The Neumann gap of a polyomino of 21 squares

· A B · · · · ·
· C D E · · · ·
· · F G H I J K
· · · L · · · ·
M N · O P Q · ·
· R S T U · · ·

With ∂ψ/∂n = 0 on the boundary of these 21 unit squares, the continuum −∇² has λ₁ = 0. Bound λ₂. Refine the bounds with high-order elements.

Bounds are rounded outwards (lower ones down, upper ones up). Widths come from the printed bounds.

Let m be the mean of ψ on a square. Over adjacent pairs, Σ(m − m′)² ≤ ∫|∇ψ|², and the variance within the squares is at most ∫|∇ψ|²/π². Adding the variances between and within them gives 1/λ₂ ≤ 1/a + 1/π², where a is the gap of the squares' graph Laplacian.

Dropping AC, DF and TU leaves a tree. Join every pair of squares by its path. By Cauchy–Schwarz, 21/a is at most the largest total length of the paths through one link.

link | smaller side | sizes | each side's summed distances to it | total length
GL | LMNOPQRSTU | 10, 11 | 29, 24 | 10×11 + 11×29 + 10×24 = 669
LO | MNOPQRSTU | 9, 12 | 20, 35 | 9×12 + 12×20 + 9×35 = 663
OT | MNRST | 5, 16 | 10, 52 | 5×16 + 16×10 + 5×52 = 500
EG | ABCDE | 5, 16 | 8, 50 | 5×16 + 16×8 + 5×50 = 458
ST | MNRS | 4, 17 | 6, 68 | 4×17 + 17×6 + 4×68 = 442
DE | ABCD | 4, 17 | 4, 66 | 4×17 + 17×4 + 4×66 = 400
GH | HIJK | 4, 17 | 6, 53 | 4×17 + 17×6 + 4×53 = 382
RS | MNR | 3, 18 | 3, 85 | 3×18 + 18×3 + 3×85 = 363
HI | IJK | 3, 18 | 3, 70 | 3×18 + 18×3 + 3×70 = 318
OP | PQU | 3, 18 | 2, 62 | 3×18 + 18×2 + 3×62 = 276
NR | MN | 2, 19 | 1, 103 | 2×19 + 19×1 + 2×103 = 263
IJ | JK | 2, 19 | 1, 88 | 2×19 + 19×1 + 2×88 = 233
BD | AB | 2, 19 | 1, 84 | 2×19 + 19×1 + 2×84 = 225
MN | M | 1, 20 | 0, 122 | 20 + 122 = 142
JK | K | 1, 20 | 0, 107 | 20 + 107 = 127
AB | A | 1, 20 | 0, 103 | 20 + 103 = 123
CD | C | 1, 20 | 0, 86 | 20 + 86 = 106
PQ | Q | 1, 20 | 0, 81 | 20 + 81 = 101
PU | U | 1, 20 | 0, 81 | 20 + 81 = 101
FG | F | 1, 20 | 0, 62 | 20 + 62 = 82

So a ≥ 7/223 and λ₂ ≥ 0.0312. The full Laplacian has the diagonal (2, 2, 2, 4, 2, 2, 4, 2, 2, 2, 1, 2, 1, 2, 3, 3, 1, 2, 2, 3, 2). With 0.0564 taken off it, the pivots are 1.94, 1.43, 1.24, 1.76, 1.37, 1.14, 1.46, 1.26, 1.15, 1.07, 0.012, −16.0, 0.944, 0.884, 3.01, 2.61, 0.561, 0.812, 0.712, 1.14, 0.00032. Only L's is negative, so a > 0.0564 and λ₂ ≥ 0.0560. From above, try a bilinear ψ with these corner values:

  · −12 −12 −12   ·   ·   ·   ·   ·
  · −12 −12 −11 −10   ·   ·   ·   ·
  · −12 −10 −10 −10 −12 −16 −18 −19
  ·   ·  −9  −6  −7 −13 −16 −18 −19
 24  23  23   3   5  10  10   ·   ·
 24  23  20  13  10  10  10   ·   ·
  ·  21  19  15  12  11   ·   ·   ·

Summed from A to U, ∫|∇ψ|² = (0 + 4 + 16 + 16 + 4 + 60 + 76 + 118 + 76 + 24 + 6 + 672 + 6 + 36 + 364 + 100 + 0 + 52 + 192 + 78 + 16)/6 = 958/3, ∫ψ² = (5184 + 4972 + 4768 + 4168 + 3784 + 2784 + 2488 + 4024 + 7348 + 10416 + 12324 + 390 + 19884 + 17838 + 2338 + 2800 + 3600 + 15526 + 10194 + 5664 + 4168)/36 = 72331/18 and ∫ψ = −7/4. Without its mean, ψ gives λ₂ ≤ 0.0795. On triangles of diameter h, Crouzeix–Raviart elements with Liu's correction, and conforming linear ones, give these lower and upper bounds:

h | edges | lower | upper | width/upper | time
1 | 145 | 0.0621 | 0.0801 | 22% | 8 ms
1/2 | 542 | 0.0666 | 0.0739 | 9.9% | 20 ms
1/4 | 2092 | 0.0686 | 0.0716 | 4.2% | 50 ms
1/8 | 8216 | 0.0695 | 0.0707 | 1.7% | 0.4 s (also bounding λ₃ to λ₆)

The finest mesh also proves λ₃ ≥ ρ = 0.156. For a normalized trial state u of energy Λ < ρ and a field σ with div σ = −Λu and σ·n = 0 on the walls, let η² = ∫|σ − ∇u|². Lehmann–Goerisch gives 1/λ₂ ≤ 1/Λ + ρη²/(Λ²(ρ − Λ)).

degree | triangles | η² | lower | upper Λ | width/upper | time
2 | 84 | 0.0023 | 0.0676 | 0.0717 | 5.7% | 20 ms
3 | 324, graded | 2.9×10⁻⁵ | 0.070051 | 0.070104 | 0.076% | 60 ms
4 | 564, graded | 8.3×10⁻⁷ | 0.0700819 | 0.0700835 | 0.0023% | 0.1 s